Bounding H² instead of H: seven Pauli strings on five qubits

Each site has a spin ½ with Pauli matrices X, Y, Z, and a string is a product of these. Enclose the lowest eigenvalue E₀ of
  (a) H = X₁Y₂ − 2X₁X₄ − X₁Z₅ − 2Y₂Y₃ + X₂X₅ + 2X₂Z₅ − Z₃X₄X₅
  (b) H = −2X₁Y₂ − X₁X₄ − 4X₁Z₅ − 2Y₂Y₃ + 3X₂X₅ + 2X₂Z₅ + 4Z₃X₄X₅

Bounds are rounded outwards (lower ones down, upper ones up). Percentages come from the rounded numbers as printed.

(a) A sum Σ aP of mutually anticommuting strings squares to Σ a², so it is at least −√(Σ a²). Splitting the terms into such groups,
  −2Y₂Y₃ + X₂X₅ + 2X₂Z₅ ≥ −√(4 + 1 + 4) = −3
  −Z₃X₄X₅ − X₁Z₅ ≥ −√(1 + 1) = −√2
  X₁Y₂ − 2X₁X₄ ≥ −3 (term by term)
and E₀ ≥ −6 − √2 ≥ −7.4143.

In H², only commuting pairs leave cross terms:
  2(X₁Y₂)(−2X₁X₄) = −4Y₂X₄
  2(X₁Y₂)(−X₁Z₅) = −2Y₂Z₅
  2(X₁Y₂)(−2Y₂Y₃) = −4X₁Y₃
  2(X₁Y₂)(−Z₃X₄X₅) = −2X₁Y₂Z₃X₄X₅
  2(−2X₁X₄)(−X₁Z₅) = 4X₄Z₅
  2(−2X₁X₄)(−2Y₂Y₃) = 8X₁Y₂Y₃X₄
  2(−2X₁X₄)(X₂X₅) = −4X₁X₂X₄X₅
  2(−2X₁X₄)(2X₂Z₅) = −8X₁X₂X₄Z₅
  2(−2X₁X₄)(−Z₃X₄X₅) = 4X₁Z₃X₅
  2(−X₁Z₅)(−2Y₂Y₃) = 4X₁Y₂Y₃Z₅
  2(−X₁Z₅)(2X₂Z₅) = −4X₁X₂
  2(X₂X₅)(−Z₃X₄X₅) = −2X₂Z₃X₄
So H² = 16 − 4Y₂X₄ − 2Y₂Z₅ − 4X₁Y₃ − 2X₁Y₂Z₃X₄X₅ + 4X₄Z₅ + 8X₁Y₂Y₃X₄ − 4X₁X₂X₄X₅ − 8X₁X₂X₄Z₅ + 4X₁Z₃X₅ + 4X₁Y₂Y₃Z₅ − 4X₁X₂ − 2X₂Z₃X₄.

Grouping again,
  −4X₁X₂ − 4Y₂X₄ ≤ √(16 + 16) = 4√2
  −4X₁Y₃ − 2X₂Z₃X₄ ≤ √(16 + 4) = 2√5
  8X₁Y₂Y₃X₄ + 4X₁Z₃X₅ − 8X₁X₂X₄Z₅ ≤ √(64 + 16 + 64) = 12
  −4X₁X₂X₄X₅ − 2X₁Y₂Z₃X₄X₅ + 4X₄Z₅ ≤ √(16 + 4 + 16) = 6
  −2Y₂Z₅ + 4X₁Y₂Y₃Z₅ ≤ 6 (term by term)
Thus H² ≤ 40 + 4√2 + 2√5 and E₀ ≥ −7.0802.

For an upper bound, take these blocks side by side (unnormalized, with Z = 1 on ↑):
  |↑↑⟩ − |↑↓⟩ − |↓↑⟩ + |↓↓⟩ on sites 1 and 4, with ⟨X₁⟩ = ⟨X₄⟩ = −1, ⟨X₁X₄⟩ = 1
  (1 − i)|↑↑↑⟩ + (−4 + 4i)|↑↑↓⟩ − |↑↓↑⟩ + (−4 − 3i)|↑↓↓⟩ + |↓↑↑⟩ − 6|↓↑↓⟩ + |↓↓↑⟩ + (1 − 5i)|↓↓↓⟩ on sites 2, 3 and 5, with ⟨Y₂⟩ = 24/31, ⟨Z₅⟩ = −57/62, ⟨X₂X₅⟩ = −15/62, ⟨X₂Z₅⟩ = −35/62, ⟨Y₂Y₃⟩ = 23/31, ⟨Z₃X₅⟩ = −19/62
A term's mean is the product of its parts' means in the blocks. This gives ⟨H⟩ = (−1)·(24/31) − 2 − (−1)·(−57/62) − 2·(23/31) − 15/62 + 2·(−35/62) − (−19/62)·(−1) = −425/62 ≤ −6.8548.

Hence −7.0802 ≤ E₀ ≤ −6.8548, a gap of 3.3% of the trial energy's depth below the spectrum's mean (at 0). Numerically (uncertified) E₀ ≈ −6.8806, so the lower bound has 89% of the slack.

(b) Grouping the terms,
  −2Y₂Y₃ + 3X₂X₅ + 2X₂Z₅ ≥ −√(4 + 9 + 4) = −√17
  4Z₃X₄X₅ − 4X₁Z₅ ≥ −√(16 + 16) = −4√2
  −2X₁Y₂ − X₁X₄ ≥ −3 (term by term)
and E₀ ≥ −3 − 4√2 − √17 ≥ −12.7800.

The cross terms are
  2(−2X₁Y₂)(−X₁X₄) = 4Y₂X₄
  2(−2X₁Y₂)(−4X₁Z₅) = 16Y₂Z₅
  2(−2X₁Y₂)(−2Y₂Y₃) = 8X₁Y₃
  2(−2X₁Y₂)(4Z₃X₄X₅) = −16X₁Y₂Z₃X₄X₅
  2(−X₁X₄)(−4X₁Z₅) = 8X₄Z₅
  2(−X₁X₄)(−2Y₂Y₃) = 4X₁Y₂Y₃X₄
  2(−X₁X₄)(3X₂X₅) = −6X₁X₂X₄X₅
  2(−X₁X₄)(2X₂Z₅) = −4X₁X₂X₄Z₅
  2(−X₁X₄)(4Z₃X₄X₅) = −8X₁Z₃X₅
  2(−4X₁Z₅)(−2Y₂Y₃) = 16X₁Y₂Y₃Z₅
  2(−4X₁Z₅)(2X₂Z₅) = −16X₁X₂
  2(3X₂X₅)(4Z₃X₄X₅) = 24X₂Z₃X₄
So H² = 54 + 4Y₂X₄ + 16Y₂Z₅ + 8X₁Y₃ − 16X₁Y₂Z₃X₄X₅ + 8X₄Z₅ + 4X₁Y₂Y₃X₄ − 6X₁X₂X₄X₅ − 4X₁X₂X₄Z₅ − 8X₁Z₃X₅ + 16X₁Y₂Y₃Z₅ − 16X₁X₂ + 24X₂Z₃X₄.

Grouping again,
  −16X₁X₂ + 16X₁Y₂Y₃Z₅ ≤ √(256 + 256) = 16√2
  8X₁Y₃ − 8X₁Z₃X₅ ≤ √(64 + 64) = 8√2
  24X₂Z₃X₄ − 16X₁Y₂Z₃X₄X₅ + 16Y₂Z₅ ≤ √(576 + 256 + 256) = 8√17
  4X₁Y₂Y₃X₄ − 4X₁X₂X₄Z₅ ≤ √(16 + 16) = 4√2
  −6X₁X₂X₄X₅ + 8X₄Z₅ ≤ √(36 + 64) = 10
  4Y₂X₄ ≤ 4
Thus H² ≤ 68 + 28√2 + 8√17 and E₀ ≥ −11.8568.

For an upper bound, take these blocks side by side:
  |↑↑⟩ + |↑↓⟩ + |↓↑⟩ + |↓↓⟩ on sites 1 and 4, with ⟨X₁⟩ = ⟨X₄⟩ = ⟨X₁X₄⟩ = 1
  (3 − i)|↑↑↑⟩ − |↑↑↓⟩ + (5 + 4i)|↑↓↑⟩ + (2 + i)|↑↓↓⟩ + (2 + 3i)|↓↑↑⟩ + (−1 − i)|↓↑↓⟩ − 6|↓↓↑⟩ − 2|↓↓↓⟩ on sites 2, 3 and 5, with ⟨Y₂⟩ = 19/28, ⟨Z₅⟩ = 11/14, ⟨X₂X₅⟩ = −13/28, ⟨X₂Z₅⟩ = −3/7, ⟨Y₂Y₃⟩ = 5/8, ⟨Z₃X₅⟩ = −17/28
This gives ⟨H⟩ = −2·(19/28) − 1 − 4·(11/14) − 2·(5/8) + 3·(−13/28) + 2·(−3/7) + 4·(−17/28) = −80/7 ≤ −11.4285.

Hence −11.8568 ≤ E₀ ≤ −11.4285, a gap of 3.7% of the trial energy's depth below the spectrum's mean (at 0). Numerically E₀ ≈ −11.5307, so the lower bound has 76% of the slack.